Anticommutation bounds for the XYZ model on a 9-site fragment of the simple cubic lattice

With Pauli matrices X, Y, Z on 9 sites, H is the sum of
XᵢXⱼ + 3YᵢYⱼ + 4ZᵢZⱼ on i–j = 1–2, 1–3, 1–6, 2–4, 2–7, 3–4, 3–5, 4–8, 6–7, 6–9, 7–8
Bound its lowest eigenvalue E₀.

Bounds, including those on the stars' eigenvalues, are rounded outwards (lower ones down, upper ones up). Percentages come from the printed bounds.

The 33 terms alone give E₀ ≥ −11×1 − 11×3 − 11×4 = −88. If strings P anticommute in pairs, (Σ cP)² = Σ c². Split H into such groups, and add up their minima:
  X₁X₂ + 3Y₂Y₄ + 4Z₂Z₇ ≥ −√26
  3Y₁Y₂ + 4Z₂Z₄ + X₂X₇ ≥ −√26
  4Z₁Z₂ + X₂X₄ + 3Y₂Y₇ ≥ −√26
  X₁X₃ + 4Z₃Z₄ + 3Y₃Y₅ ≥ −√26
  3Y₁Y₃ + X₃X₄ + 4Z₃Z₅ ≥ −√26
  4Z₁Z₃ + 3Y₃Y₄ + X₃X₅ ≥ −√26
  X₁X₆ + 3Y₆Y₇ + 4Z₆Z₉ ≥ −√26
  3Y₁Y₆ + 4Z₆Z₇ + X₆X₉ ≥ −√26
  4Z₁Z₆ + X₆X₇ + 3Y₆Y₉ ≥ −√26
  X₄X₈ ≥ −1
  3Y₄Y₈ + 4Z₇Z₈ ≥ −5
  4Z₄Z₈ + 3Y₇Y₈ ≥ −5
  X₇X₈ ≥ −1
So E₀ ≥ −9×√26 − 2×1 − 2×5 ≥ −57.892.

Halving some terms between two groups does better:
  0.5X₁X₂ + 1.5Y₁Y₃ + 2Z₁Z₆ ≥ −√6.5
  0.5X₁X₂ + 1.5Y₂Y₄ + 2Z₂Z₇ ≥ −√6.5
  3Y₁Y₂ + 4Z₂Z₄ + X₂X₇ ≥ −√26
  4Z₁Z₂ + X₂X₄ + 3Y₂Y₇ ≥ −√26
  X₁X₃ + 3Y₃Y₄ + 4Z₃Z₅ ≥ −√26
  1.5Y₁Y₃ + 2Z₃Z₄ + X₃X₅ ≥ −√7.25
  4Z₁Z₃ + X₃X₄ + 3Y₃Y₅ ≥ −√26
  X₁X₆ + 4Z₆Z₇ + 3Y₆Y₉ ≥ −√26
  3Y₁Y₆ + X₆X₇ + 4Z₆Z₉ ≥ −√26
  2Z₁Z₆ + 1.5Y₆Y₇ + X₆X₉ ≥ −√7.25
  1.5Y₂Y₄ + 2Z₃Z₄ + X₄X₈ ≥ −√7.25
  2Z₂Z₇ + 1.5Y₆Y₇ + X₇X₈ ≥ −√7.25
  3Y₄Y₈ + 4Z₇Z₈ ≥ −5
  4Z₄Z₈ + 3Y₇Y₈ ≥ −5
So E₀ ≥ −2×√6.5 − 6×√26 − 4×√7.25 − 2×5 ≥ −56.464.

Or split H into stars, each with half of each of one site's bonds. Their lowest eigenvalues are at least −7.583 for {1,2,3,4,6,7}, −4 for {5,9} and −5.51 for {8}, so E₀ ≥ −59.008.

From above, take a stabilizer state with Z₁Z₂ = Z₁Z₃ = Z₁Z₆ = Z₂Z₄ = Z₂Z₇ = Z₃Z₅ = Z₄Z₈ = Z₆Z₉ = −1. Then Z₃Z₄ = Z₁Z₂·Z₁Z₃·Z₂Z₄ = −1, Z₆Z₇ = Z₁Z₂·Z₁Z₆·Z₂Z₇ = −1 and Z₇Z₈ = Z₂Z₄·Z₂Z₇·Z₄Z₈ = −1. The other 22 terms average 0, as each anticommutes with one of these (X₁X₂ with Z₁Z₃, Y₁Y₂ with Z₁Z₃, X₁X₃ with Z₁Z₂, Y₁Y₃ with Z₁Z₂, X₁X₆ with Z₁Z₂, Y₁Y₆ with Z₁Z₂, X₂X₄ with Z₁Z₂, Y₂Y₄ with Z₁Z₂, …). So E₀ ≤ −11×4 = −44.

Diagonalization certifies −51.29486 ≤ E₀ ≤ −51.29485. Relative to that upper bound, the groups are 10% off, the stars 15% and the stabilizer state 14%. A moment bound minimizes ⟨H⟩ requiring only ⟨O†O⟩ ≥ 0, for O in the span of 1 and:
  the 27 single Paulis (63 moments after symmetry): no gain over −88
  the 33 terms, knowing only which anticommute (Lovász): E₀ ≥ −56.401, 10% off
  the terms, with their true products (204 moments): E₀ ≥ −55.816, 8.8% off
  + all strings on a site or bond (423 moments, 0.1 s): E₀ ≥ −52.763, 2.9% off
  + products of touching terms (1815 moments, 3 s): E₀ ≥ −51.523, 0.44% off
  + products of any two terms (4677 moments, 110 s): E₀ ≥ −51.2949, <0.001% off

Uncertified means of each type of term:
term | Lovász | last relaxation | a ground state
XX | −0.248 | −0.306 | −0.306
YY | −0.586 | −0.382 | −0.382
ZZ | −0.780 | −0.803 | −0.803